A nonomino in the magnetic field B = 2.5

■ ■ · ·
■ ■ ■ ·
■ ■ ■ ■

These unit squares have the origin at the picture's lower left corner. Bound the lowest eigenvalue λ₁ of the continuum (−i∇ − A)², with curl A = B and hard walls.

Bounds, including that on |A|, are rounded outwards (lower ones down, upper ones up). Percentages come from the printed bounds.

The flux is 2.5×9/2π = 3.58 quanta. Take A = B(−0.1x − 0.6y + 1, 0.4x + 0.1y − 0.6).

hull corner | A/B | squared
(0, 0) | (1, −0.6) | 1.36
(4, 0) | (0.6, 1) | 1.36
(4, 1) | (0, 1.1) | 1.21
(2, 3) | (−1, 0.5) | 1.25
(0, 3) | (−0.8, −0.3) | 0.73

So |A| ≤ 1.17B, and by the triangle inequality no √λₙ moves faster than 1.17 per unit of B. If the bound so carried for level n exceeds Ritz value n − 1, Lehmann–Goerisch restores tight lower bounds below n. Each step thus spends at least one level. At B = 0, where Lehmann–Goerisch starts the chain from Liu's bound on a higher level, 2.7030 ≤ λ₁ ≤ 2.7033. Each row carries one bound to the next field, checks it against the Ritz value below it, and encloses λ₁ there.

at the old B | new B | carried bound | Ritz | λ₁
λ₃₀ ≥ 50.46 | 0.02 | (√50.46 − 0.0234)² ≥ 50.12 | λ₂₉ ≤ 49.39 | 2.703 to 2.704
λ₂₇ ≥ 46.33 | 0.04 | (√46.33 − 0.0234)² ≥ 46.01 | λ₂₆ ≤ 44.60 | 2.703 to 2.704
λ₂₄ ≥ 42.71 | 0.06 | (√42.71 − 0.0234)² ≥ 42.40 | λ₂₃ ≤ 41.25 | 2.703 to 2.704
λ₂₂ ≥ 40.45 | 0.16 | (√40.45 − 0.117)² ≥ 38.97 | λ₂₁ ≤ 38.13 | 2.706 to 2.707
λ₂₀ ≥ 37.00 | 0.22 | (√37.00 − 0.0702)² ≥ 36.15 | λ₁₉ ≤ 35.47 | 2.708 to 2.709
λ₁₉ ≥ 35.16 | 0.34 | (√35.16 − 0.1404)² ≥ 33.51 | λ₁₈ ≤ 32.91 | 2.716 to 2.717
λ₁₈ ≥ 32.70 | 0.48 | (√32.70 − 0.1638)² ≥ 30.85 | λ₁₇ ≤ 30.24 | 2.729 to 2.731
λ₁₇ ≥ 30.02 | 0.5 | (√30.02 − 0.0234)² ≥ 29.76 | λ₁₆ ≤ 29.38 | 2.732 to 2.733
λ₁₆ ≥ 29.12 | 0.56 | (√29.12 − 0.0702)² ≥ 28.36 | λ₁₅ ≤ 27.94 | 2.739 to 2.740
λ₁₄ ≥ 27.24 | 0.78 | (√27.24 − 0.2574)² ≥ 24.61 | λ₁₃ ≤ 24.42 | 2.773 to 2.774
λ₁₃ ≥ 24.24 | 0.84 | (√24.24 − 0.0702)² ≥ 23.55 | λ₁₂ ≤ 23.28 | 2.784 to 2.786
λ₁₂ ≥ 23.10 | 1 | (√23.10 − 0.1872)² ≥ 21.33 | λ₁₁ ≤ 21.03 | 2.818 to 2.819
λ₁₁ ≥ 20.99 | 1.08 | (√20.99 − 0.0936)² ≥ 20.14 | λ₁₀ ≤ 20.00 | 2.837 to 2.839
λ₁₀ ≥ 19.85 | 1.26 | (√19.85 − 0.2106)² ≥ 18.01 | λ₉ ≤ 17.78 | 2.886 to 2.887
λ₉ ≥ 17.74 | 1.42 | (√17.74 − 0.1872)² ≥ 16.19 | λ₈ ≤ 16.01 | 2.934 to 2.936
λ₈ ≥ 15.95 | 1.6 | (√15.95 − 0.2106)² ≥ 14.31 | λ₇ ≤ 14.14 | 2.996 to 2.997
λ₇ ≥ 14.11 | 1.7 | (√14.11 − 0.117)² ≥ 13.24 | λ₆ ≤ 13.15 | 3.033 to 3.034
λ₆ ≥ 13.08 | 1.98 | (√13.08 − 0.3276)² ≥ 10.81 | λ₅ ≤ 10.72 | 3.148 to 3.149
λ₅ ≥ 10.66 | 2.04 | (√10.66 − 0.0702)² ≥ 10.20 | λ₄ ≤ 10.11 | 3.175 to 3.176
λ₄ ≥ 10.02 | 2.44 | (√10.02 − 0.468)² ≥ 7.276 | λ₃ ≤ 7.202 | 3.370 to 3.371
λ₃ ≥ 7.169 | 2.5 | (√7.169 − 0.0702)² ≥ 6.798 | λ₂ ≤ 5.086 | 3.40248 to 3.40278

After 21 steps with 996 quintic functions (8.6 s), 3.40248 ≤ λ₁ ≤ 3.40278, a width of 0.043% of the magnetic shift, which is about 3.40278 − 2.7030 = 0.69978. Also 5.084 ≤ λ₂ ≤ 5.086. The Landau bound λ₁ ≥ B reaches 73% of λ₁, and the diamagnetic bound, which is the field-free 2.7030, reaches 79%. Uncertified, the field-free state has the position covariance C ≈ [0.283, −0.067; −0.067, 0.265], so its shift B² det C/tr C ≈ 0.804 in the best linear gauge is 1.15 times the true one.